Closed-form bounds for a C₁₃H₁₃ non-Kekulé triradical with one hexagon in the Hubbard model

The molecule is C₁₃H₁₃, with the SMILES [CH2]C([CH2])=Cc1ccc(C=C)c([CH2])c1. Its 13 carbons, numbered in that order, have one π orbital each, and the 13 bonds are 1–2–3, 4–5–…–10, 11–12, 2–4, 5–13, 8–11 and 11–13. The Hamiltonian is H = −t Σ hᵢⱼ + U Σ nᵢ↑nᵢ↓, where hᵢⱼ = Σσ (c†ᵢσ cⱼσ + h.c.) hops along a bond. Here t = 1 and U = 2.4, so energies are in units of t.

We bracket E₀, the lowest energy of this finite lattice model with 13 π electrons, from the bond graph and its spectrum. Working figures are rounded, while bounds come from interval arithmetic.

Bounds are rounded outwards (lower ones down, upper ones up), and working figures to the nearest. Gaps and percentages come from the printed bounds, and a percentage after “at least” is rounded down.

The graph is bipartite, with the eight atoms 1, 3, 4, 6, 8, 10, 12 and 13 on one sublattice and five on the other, so by Lieb's theorem the ground state has spin 3/2. Its adjacency matrix A has three zero eigenvalues, and the others are ±x, where y = x² solves y⁵ − 13y⁴ + 61y³ − 128y² + 119y − 38 = 0. So x = 2.2958, 1.8759, 1.4142, 1.2446 and 0.8132. Dropping the repulsion gives E₀ ≥ −2Σx ≥ −15.288.

Langer and Mattis's bound splits H − 7.8 by spin, into two copies of Tσ + 0.6Σsᵢ(nᵢσ − ½), where Tσ is one spin's hopping and sᵢ = 2nᵢ,−σ − 1 = ±1 is conserved. With s the diagonal matrix of those signs, each is at least −½tr√(A² + 0.36 − 0.6(As + sA)). Changing sign on one sublattice reverses only the last term, so by concavity it can be dropped:
E₀ ≥ 7.8 − tr√(A² + 0.36) ≈ 7.8 − 2(2.3729 + 1.9695 + 1.5362 + 1.3817 + 1.0106) − 3×0.6 = −10.5418, and the certified bound is E₀ ≥ −10.542.

Counting closed walks avoids the eigenvalues. From tr A² = 26, Jensen's inequality gives E₀ ≥ 7.8 − 13√(2 + 0.36) ≥ −12.171. The graph has 13 bonds, 17 two-bond paths, 19 three-bond paths, four three-armed stars and one 6-cycle, so tr A⁴ = 2×13 + 4×17 = 94 and tr A⁶ = 2×13 + 12×17 + 6×19 + 12×4 + 12×1 = 404. The Gauss rule with these moments of y = x² has nodes at the roots of 91y² − 468y + 278, 0.6853 and 4.4575, with weights 8.4693 and 4.5307. It can only overestimate √(y + 0.36), whose fourth derivative is negative, so E₀ ≥ −10.804, which recovers 84% of the 1.629 that Jensen lost.

For upper bounds, let the two spins fill the negative levels of −A with opposite staggered potentials ±Δ. At Δ = 0.7, with ω = √(x² + Δ²), each eigenvalue ±x contributes −x²/ω to the hopping energy and Δ/ω to the total staggered moment.

x | eigenvalues | ω | x²/ω | Δ/ω
2.2958 | 2 | 2.400 | 2.196 | 0.292
1.8759 | 2 | 2.002 | 1.758 | 0.350
1.4142 | 2 | 1.578 | 1.267 | 0.444
1.2446 | 2 | 1.428 | 1.085 | 0.490
0.8132 | 2 | 1.073 | 0.616 | 0.652
0.0000 | 3 | 0.700 | 0.000 | 1.000

The hopping energy is −13.844, and the moment per atom is m = 0.5735. Each atom's double occupancy is (1 − mᵢ²)/4, and uneven moments only lower the total, so this spin-density wave's repulsion is at most 7.8(1 − m²) ≈ 5.235, and E₀ ≤ −8.609. A self-consistent unrestricted determinant reaches −8.773, with |n↑ − n↓| = 0.78 (1, 3), 0.76 (12), 0.64 (10), 0.61 (4), 0.52 (13), 0.46 (9), 0.45 (6), 0.42 (7), 0.38 (8), 0.37 (2), 0.34 (11) and 0.33 (5) on the atoms in brackets.

A product of singlets puts the six-electron ground state on the hexagon {5, 6, 7, 8, 11, 13} (at most −4.9928) and the two-electron one on 2–4 and 9–10 (1.2 − √5.44 = −1.1324 each), and leaves one electron on each of atoms 1, 3 and 12. The other five bonds average to zero, so E₀ ≤ −7.257.

With the unrestricted determinant, −10.542 ≤ E₀ ≤ −8.773, a gap of 20% of that state's binding energy from separate atoms. A matrix-product state of bond dimension 200 reaches −9.593, so at least 46% of that gap is on the upper side. Redoing the closed-form constructions at other U gives:

U | E₀ ≥ | ≤ spin-density wave | ≤ product of singlets | gap to the best of these
0.5 | −14.096 | −13.762 | −10.806 | 2.4%
1 | −13.017 | −12.275 | −9.724 | 6.0%
2 | −11.174 | −9.549 | −7.881 | 17%
4 | −8.495 | −5.923 | −5.325 | 43%
8 | −5.502 | −3.170 | −2.992 | 74%
16 | −3.088 | −1.614 | −1.552 | 91%